Gap of a frustration-free condensate with 3 modes

N bosons with annihilators a, b, c have the Hamiltonian H/N, where H = B₁†B₁ + B₂†B₂ + B₃†B₃ + B₄†B₄ + B₅†B₅ and
B₁ = a² − ab
B₂ = a² − bc
B₃ = ab − b²
B₄ = ac − c²
B₅ = b² − bc
Bound the least nonzero level Δ as N → ∞.

All bounds are rounded outwards (lower ones down, upper ones up). The percentage width comes from the printed bounds.

H is a sum of positive terms hᵢⱼ, one for each pair of particles. On monomials in the creation operators it acts by differentiation, and is an integer matrix. Two particles: H = [[4,−1,0,−1], [−2,2,−2,0], [0,−1,4,−1], [−2,0,−2,2]] on a²,ab,b²,bc; H = [[1,−2], [−1,2]] on ac,c². So a pair term has norm 6.

Upper bounds. A condensate φ on which every B vanishes has zero energy. Move one boson to an eigenvector of the weighted sum of ∇B∇Bᵀ/|φ|². That state is an eigenstate of H/N up to an error of order 1/√N, so each nonzero eigenvalue x is at least Δ. For example, by amplitudes a:b:c,
1:1:1 has [[7,−4,−3], [−4,4,0], [−3,0,3]]/3, x(3x² − 14x + 12) = 0, so Δ ≤ (7 − √13)/3 ≤ 1.1315.

Lower bounds. H² sums products of pair terms that coincide (≥ 0), share one particle (T) or are disjoint (R ≥ 0). If T + tR ≥ κH for n particles and some fixed t, averaging over the n-subsets of N particles gives T + tR(n − 3)/(N − 3) ≥ κH(N − 2)/(n − 2). For large N the left side is at most H², so Δ ≥ κ/(n − 2). For n = 3, κ is the least generalized eigenvalue away from the zero mode. On the class of connected states on which H acts:
a³,a²b,a²c,ab²,abc,ac²,b³,b²c,bc²,c³: H = [[12,−2,0,0,−1,0,0,0,0,0], [−6,8,0,−4,0,0,0,−2,0,0], [0,0,6,0,−1,−2,0,0,−2,0], [0,−4,0,8,−1,0,−6,0,0,0], [−6,0,−2,−2,5,0,0,−2,−2,0], [0,0,−2,0,0,4,0,0,0,−6], [0,0,0,−2,0,0,12,−2,0,0], [0,−2,0,0,−1,0,−6,8,−2,0], [0,0,−2,0,−1,0,0,−2,6,0], [0,0,0,0,0,−2,0,0,0,6]], T = [[102,−28,2,6,−11,0,0,6,2,0], [−84,60,0,−40,8,0,24,−20,4,0], [6,0,20,2,−3,−14,0,2,−10,12], [18,−40,2,58,−7,0,−84,14,2,0], [−66,16,−6,−14,20,4,24,−10,−16,0], [0,0,−14,0,2,20,0,0,4,−42], [0,8,0,−28,4,0,108,−28,4,0], [18,−20,2,14,−5,0,−84,50,−14,0], [6,4,−10,2,−8,4,12,−14,24,0], [0,0,4,0,0,−14,0,0,0,30]], κ = −2.656
That proves nothing.

Lower bounds on Δ as n grows. Knabe's version uses only the n-particle gap ε and the pair term's norm, and the other columns are κ/(n − 2):
n | largest matrix | gap ε of H ≥ | Knabe (ε − 6)/(n − 2) | t = 0 | t = 1 | t = 100 | seconds
3 | 10 | 1 | none | fails (≈ −2.7) | fails (≈ −2.7) | fails (≈ −2.7) | 0.01
4 | 15 | 1.983 | none | fails (≈ −1.3) | fails (≈ −0.79) | 0.576 | 0.02
5 | 21 | 3.035 | none | fails (≈ −0.66) | fails (≈ −0.16) | 1.082 | 0.02
7 | 36 | 5.256 | none | fails (≈ −0.14) | 0.346 | 1.111 | 0.03
10 | 66 | 8.677 | 0.334 | 0.161 | 0.636 | 1.121 | 0.04
15 | 136 | 14.38 | 0.644 | 0.362 | 0.825 | 1.1256 | 0.1
25 | 351 | 25.74 | 0.858 | 0.504 | 0.958 | 1.1283 | 0.7

So 1.1283 ≤ Δ ≤ 1.1315, a width of 0.28% of the upper bound. A worst state (uncertified) at n = 25, t = 100 has mean composition 32:34:34%, against 33:33:33% (100% in all before rounding) for the best condensate above.